How strongly is ⁸⁸Sr–²⁰Ne bound?

Let ρ = r/(5.8 Å) > 0 be the scaled separation in ⁸⁸Sr–²⁰Ne, and u = 1/ρ. At rotational quantum number J, in cm⁻¹,

H = −B d²/dρ² + BJ(J + 1)u² + V, B = 0.03076, V = −8u⁶ − 24.3u⁸ + 22.2u¹⁰.

B belongs to the reduced mass 16.29 daltons. V was fitted to counterpoise-corrected CCSD(T) energies in a diffuse triple-zeta basis from 4.8 to 11.0 Å (rms error 3% of the depth), so its coefficients are not the true long-range constants. The rounded numbers define H, whose continuum starts at 0.

Bound the lowest energy E at J = 0, and find the highest J at which H has a negative eigenvalue. All claims are about this model, not about experiment.

Bounds, including the tabulated min U and any figure marked "at least" or "at most", are rounded outwards (lower ones down, upper ones up). The percentages below come from the printed numbers.

V is lowest at u = 1.0376 (r = 5.590 Å), so E ≥ −10.520. The harmonic quantum there is 7.103. For any W(u), H = B(−d/dρ + W)(d/dρ + W) + U at J = 0, with U = V − 0.03076(W² + u² dW/du), so E ≥ min U. The wall 22.2u¹⁰ keeps U bounded below only if W has degree at most 5, with a top coefficient of at most 26.9 in size. With a constant and one power, the bounds and their slack (the distance to the best upper bound below, −7.300232) are:

W | min U | slack/zero-point energy (3.22)
18 − 18u | −10.0 | 84%
17 − 17u² | −9.5 | 68%
16.9 − 17u³ | −8.9 | 50%
16.4 − 16u⁴ | −8.30 | 31%
15.9 − 15.7u⁵ | −7.79 | 15%

The best of these has U ≈ −7.7764 + 15.3572u⁵ − 5.5853u⁶ − 24.3000u⁸ + 14.6180u¹⁰, with minima −7.776 at u = 0 and −7.781 at u = 1.03. Each row below adds the power for which the search found the highest bound (the time is for its last solution alone):

added | W | min U | slack | time
u³ | 13.5161 + 12.3174u³ − 25.5922u⁵ | −7.3045 | 0.13% | 300 ms
u² | 14.9506 − 6.7957u² + 18.9519u³ − 26.8647u⁵ | −7.3024 | 0.067% | 800 ms
u⁴ | 15.40695 − 9.86446u² + 23.39736u³ − 1.98106u⁴ − 26.71797u⁵ | −7.3017 | 0.046% | 100 ms
u | 10.636366 + 31.571324u − 83.395909u² + 102.569669u³ − 42.134966u⁴ − 19.005235u⁵ | −7.300246 | 0.00043% | 200 ms

From above, ρ^101 exp(−100ρ) has ⟨uⁿ⟩ = 200ⁿ(202 − n)!/202!. Its kinetic energy is 1.5303 and ⟨V⟩ = −8.1228 − 25.8222 + 25.2024, so E ≤ −7.212. With the same exponential, Ritz's method gives −7.2959 with ρ^100 to ρ^103, −7.300191 with ρ^98 to ρ^107 and −7.300232 with ρ^91 to ρ^120. The dissociation energy of ⁸⁸Sr–²⁰Ne thus lies in [7.300232, 7.300246] cm⁻¹, at least 69.3% of the well's depth. The harmonic level, min V plus half the quantum or −6.9685, is too high by at least 0.33.

Rotation unbinds the pair once 0.03076J(J + 1) + U/u² ≥ 0 everywhere. With W = 0, V/u² ≥ −10.101, which rules out J ≥ 18. With W = 15.6u − 18u⁵,

U/u² ≈ −7.9656 + 12.0432u⁴ − 24.3000u⁶ + 12.2338u⁸ ≥ −7.9890,

and 0.03076·16·17 = 8.36672 rules out J ≥ 16. At J = 15, 60 powers of ρ give an energy of at most −0.293. So the last bound rotational level of ⁸⁸Sr–²⁰Ne has J = 15.

Gaps and ratios use the printed bounds unless stated. Intermediate decimals and uncertified values are each rounded from full precision, but the harmonic level uses the printed min V and quantum. The final lower bound is that of the W with 6 adjustable terms.